The spectral gap from a supersymmetric partner

(a) On the line let W = x³/2 + x/4 + 1 and H₋ = −d²/dx² + W² − W′. Bound the gap Δ above its ground state.
(b) As in (a), with W = 3x³ + x/4 + 1.

Bounds are rounded outwards (lower ones down, upper ones up). Percentages come from the rounded numbers as printed.

(a) With Q = d/dx + W, H₋ = Q†Q annihilates the normalizable exp(−∫W). QQ† has the same spectrum without that zero, so Δ is the lowest level of H = QQ† = −d²/dx² + V, with V = W² + W′. Here V = x⁶/4 + x⁴/4 + x³ + 25x²/16 + x/2 + 5/4.

As H = H₋ + 2W′ and
  2W′ − 1/2 = 3x² ≥ 0
the Bakry–Émery bound is Δ ≥ 1/2 = 0.5.

For real w(x), integrating ‖ψ′ + wψ‖² by parts gives H = A†A + U, with A = d/dx + w and U = V + w′ − w². As A†A ≥ 0, Δ ≥ inf U, and a number lies under U if the difference can be written with no negative term.

With w = ax, U = x⁶/4 + x⁴/4 + x³ + (25/16 − a²)x² + x/2 + a + 5/4, and inf U is largest near a = 0.812. For w = x,
  w′ = 1 and w² = x²
  U = x⁶/4 + x⁴/4 + x³ + 9x²/16 + x/2 + 9/4
  U − 9/5 = x⁶/4 + x⁴/4 + x³ + 9x²/16 + x/2 + 9/20 = (x + 1)²[(1/4)x²(x − 1)² + (1/4)(x − 1)² + x²/2] + (5/16)(x + 4/5)² ≥ 0
so Δ ≥ 9/5 = 1.8.

With w = bx + a, U = x⁶/4 + x⁴/4 + x³ + (25/16 − b²)x² + (1/2 − 2ab)x − a² + b + 5/4, and inf U is largest near a = 0.348 and b = 1.21. For w = 6x/5 + 7/20,
  w′ = 6/5 and w² = 36x²/25 + 21x/25 + 49/400
  U = x⁶/4 + x⁴/4 + x³ + 49x²/400 − 17x/50 + 931/400
  U − 67/30 = (x + 1)²[(1/4)x²(x − 1)² + (3/4)(x − 1/3)² + 7/960] + (51/1600)(x − 1/3)² ≥ 0
so Δ ≥ 67/30 > 2.233.

No orthogonality is needed for an upper bound on the partner. Take ψ = φ = e^(−4(x + 1/4)²/5), so that ψ′/φ = −8x/5 − 2/5. Averaging over the normalized φ², x is Gaussian with mean −1/4 and variance 5/16, so ⟨x⟩ = −1/4, ⟨x²⟩ = 3/8, ⟨x³⟩ = −1/4, ⟨x⁴⟩ = 53/128 and ⟨x⁶⟩ = 769/1024. Then
  kinetic = ⟨64x²/25 + 32x/25 + 4/25⟩ = 24/25 − 8/25 + 4/25 = 4/5
  potential = ⟨x⁶/4 + x⁴/4 + x³ + 25x²/16 + x/2 + 5/4⟩ = 769/4096 + 53/512 − 1/4 + 75/128 − 1/8 + 5/4 = 7177/4096
and Δ ≤ 4/5 + 7177/4096 = 52269/20480 < 2.553.

So 2.233 ≤ Δ ≤ 2.553, a gap of 13% of Δ itself. Numerically (uncertified) Δ ≈ 2.5257. On the same scale the lower bounds 0.500, 1.800 and 2.233 miss it by 80%, 29% and 12%, and the upper by 1.1%.

(b) Here V = 9x⁶ + 3x⁴/2 + 6x³ + 145x²/16 + x/2 + 5/4.

As H = H₋ + 2W′ and
  2W′ − 1/2 = 18x² ≥ 0
the Bakry–Émery bound is Δ ≥ 1/2 = 0.5.

With w = ax, U = 9x⁶ + 3x⁴/2 + 6x³ + (145/16 − a²)x² + x/2 + a + 5/4, and inf U is largest near a = 2.48. For w = 5x/2,
  w′ = 5/2 and w² = 25x²/4
  U = 9x⁶ + 3x⁴/2 + 6x³ + 45x²/16 + x/2 + 15/4
  U − 11/3 = 9x⁶ + 3x⁴/2 + 6x³ + 45x²/16 + x/2 + 1/12 = (3/4)(x + 1/3)² + x²(x + 1/2)²[9(x − 1/2)² + 6] ≥ 0
so Δ ≥ 11/3 > 3.66.

With w = bx + a, U = 9x⁶ + 3x⁴/2 + 6x³ + (145/16 − b²)x² + (1/2 − 2ab)x − a² + b + 5/4, and inf U is largest near a = 0.244 and b = 3.04. For w = 23x/8 + 3/16,
  w′ = 23/8 and w² = 529x²/64 + 69x/64 + 9/256
  U = 9x⁶ + 3x⁴/2 + 6x³ + 51x²/64 − 37x/64 + 1047/256
  U − 4 = (x − 1/6)²[9(x² + x/6 − 1/4)² + (13/2)(x + 89/156)² + 187/72384] + (8/29)(x + 17/72)² ≥ 0
so Δ ≥ 4.

Take ψ = φ = e^(−2(x + 1/8)²), so that ψ′/φ = −4x − 1/2. Averaging over the normalized φ², x is Gaussian with mean −1/8 and variance 1/8, so ⟨x⟩ = −1/8, ⟨x²⟩ = 9/64, ⟨x³⟩ = −25/512, ⟨x⁴⟩ = 241/4096 and ⟨x⁶⟩ = 10681/262144. Then
  kinetic = ⟨16x² + 4x + 1/4⟩ = 9/4 − 1/2 + 1/4 = 2
  potential = ⟨9x⁶ + 3x⁴/2 + 6x³ + 145x²/16 + x/2 + 5/4⟩ = 96129/262144 + 723/8192 − 75/256 + 1305/1024 − 1/16 + 5/4 = 687841/262144
and Δ ≤ 2 + 687841/262144 < 4.63.

So 4.00 ≤ Δ ≤ 4.63, a gap of 14% of Δ itself. Numerically (uncertified) Δ ≈ 4.555. On the same scale the lower bounds 0.50, 3.66 and 4.00 miss it by 89%, 20% and 12%, and the upper by 1.6%.